The lowest band of a two-dimensional electron in a reversing magnetic field

H = −∂²/∂x² + (−i∂/∂y − A(x))² + V(x) acts in the continuum plane. The field B = A′ is 2 for x < 0, −0.5 for 0 < x < 1.5, 2 for 1.5 < x < 3.5 and 1 for x > 3.5, and A(0) = 0. V is −0.5 for 1.5 < x < 3.5, and otherwise 0. Enclose E, the bottom of the spectrum.

Bounds are rounded outwards (lower ones down, upper ones up), and the least values of G and the parabolas' minima are rounded down. Gaps come from the printed numbers.

Here A = 2x, −½x, 2x − 3.75 and x − 0.25 in turn. For ψ = e^(iky)f(x), the potential for f is (A − k)² + V, with lowest level E(k). The commutator of the two velocities gives H ≥ B + V ≥ −0.5. Keeping some kinetic energy, H ≥ −0.6975∂²/∂x² + 0.55B + V, a potential with steps 1.1, −0.275, 0.6 and 0.55 whose spectrum starts above 0.340.

From above, take f = 3 + 2x − x² on −1 < x < 3, and 0 elsewhere.
x | ∫f² | ∫f′² | ∫Af² | ∫A²f²
−1 to 0 | 53/15 | 28/3 | −29/15 | 172/105
0 to 1.5 | 3393/160 | 3/2 | −10827/1280 | 76707/17920
1.5 to 3 | 1503/160 | 21/2 | 729/640 | 67797/17920
The best k is ⟨A⟩ ≈ −0.2711, with energy 0.6250 + 0.2842 − 0.0735 − 0.1376 (the last from V), so E ≤ 0.699.

At k = −0.3, for any continuous F, expanding ∫(f′ + Ff)² ≥ 0 bounds E(k) by the least of G = F′ − F² + (A + 0.3)² + V.
x | F | G | least
below −0.5 | −0.4 + 1.6x | 1.53 + 2.48x + 1.44x² | 0.462
−0.5 to −0.25 | −0.5 + 1.4x | 1.24 + 2.6x + 2.04x² | 0.450
−0.25 to 0 | −0.56 + 1.16x | 0.9364 + 2.4992x + 2.6544x² | 0.477
0 to 0.25 | −0.56 + 0.68x | 0.4564 + 0.4616x − 0.2124x² | 0.456
0.25 to 0.5 | −0.54 + 0.6x | 0.3984 + 0.348x − 0.11x² | 0.478
0.5 to 0.75 | −0.5 + 0.52x | 0.36 + 0.22x − 0.0204x² | 0.464
0.75 to 1 | −0.47 + 0.48x | 0.3491 + 0.1512x + 0.0196x² | 0.473
1 to 1.25 | −0.43 + 0.44x | 0.3451 + 0.0784x + 0.0564x² | 0.479
1.25 to 1.5 | −0.33 + 0.36x | 0.3411 − 0.0624x + 0.1204x² | 0.451
1.5 to 1.75 | −1.59 + 1.2x | 10.0744 − 9.984x + 2.56x² | 0.442
1.75 to 2 | −1.87 + 1.36x | 9.2656 − 8.7136x + 2.1504x² | 0.440
2 to 2.25 | −1.95 + 1.4x | 9 − 8.34x + 2.04x² | 0.476
2.25 to 2.5 | −1.68 + 1.28x | 9.8601 − 9.4992x + 2.3616x² | 0.442
2.5 to 2.75 | −0.68 + 0.88x | 11.8201 − 12.6032x + 3.2256x² | 0.472
2.75 to 3 | 2.29 − 0.2x | 5.9584 − 12.884x + 3.96x² | 0.474
3 to 3.25 | 9.73 − 2.68x | −85.9504 + 38.3528x − 3.1824x² | 0.466
3.25 to 3.5 | 24.81 − 7.32x | −611.4536 + 349.4184x − 49.5824x² | 0.442
above 3.5 | −4.31 + x | −17.5736 + 8.72x | 12.946
So E(−0.3) ≥ 0.440, against an uncertified estimate of 0.548.

Outside −4.75 ≤ k ≤ 7.25, |A − k| ≥ 4 for 0 ≤ x ≤ 3.5. Any zero of A − k then has 2.5 magnetic lengths of uniform field on each side. Cut out with Neumann ends, that oscillator starts above 0.98|B|, and the potential is higher everywhere else, so E(k) ≥ 0.98. In between, E(k) − k² is a minimum of functions linear in k, so it's concave and lies above its chords. Fine step potentials bound E(k) at each node:
k | E(k) ≥ | parabola below E back to the last node (rounded) | its minimum
−4.75 | 1.999 | – | –
−3.4 | 1.998 | k² + 8.1493k + 18.1455 | 1.542 at −4.07
−2 | 1.880 | k² + 5.3157k + 8.5114 | 1.447 at −2.66
−0.8 | 0.722 | k² + 1.8350k + 1.5500 | 0.708 at −0.92
−0.4 | 0.551 | k² + 0.7725k + 0.7000 | 0.551 at −0.4
−0.3 | 0.548 | k² + 0.6700k + 0.6590 | 0.546 at −0.34
0 | 0.629 | k² + 0.5700k + 0.6290 | 0.547 at −0.29
1 | 1.330 | k² − 0.2990k + 0.6290 | 0.606 at 0.15
2.5 | 1.358 | k² − 3.4813k + 3.8113 | 0.781 at 1.74
4 | 1.056 | k² − 6.7013k + 11.8613 | 0.634 at 3.35
4.8 | 1.006 | k² − 8.8625k + 20.5060 | 0.870 at 4.43
5.6 | 1.000 | k² − 10.4075k + 27.9220 | 0.842 at 5.20
6.4 | 0.999 | k² − 12.0013k + 36.8470 | 0.839 at 6.00
7.25 | 0.999 | k² − 13.6500k + 47.3990 | 0.818 at 6.83
The weakest stretch, −0.4 to −0.3, gives E ≥ 0.546.

Finite elements at k = −0.33 give E ≤ 0.54749. Adding nodes where the bound is weakest, with each E(k) bounded to five places:
nodes | weakest k | lower | gap/max abs(B) | seconds
2 | 1.29 | −35 | 18 | 0.8
4 | −1.82 | −6.7 | 3.6 | 1
7 | −0.41 | −0.7 | 0.62 | 2
11 | 4.82 | 0.38 | 0.084 | 4
15 | −0.34 | 0.54736 | 6.5e-5 | 4
With 15 nodes, the parabolas stay above the unrounded upper bound outside [−0.4, −0.3], so any minimizing k lies there.

At k = −0.33, ⟨x⟩ ≈ 0.90, ⟨(A − k)²⟩ ≈ 0.231 and E″ ≈ 1.6, and the regions hold 0.1366, 0.6254, 0.2379 and 3.2e-5 of the state (uncertified). The band dips at least 0.452 below the bulk Landau level 1.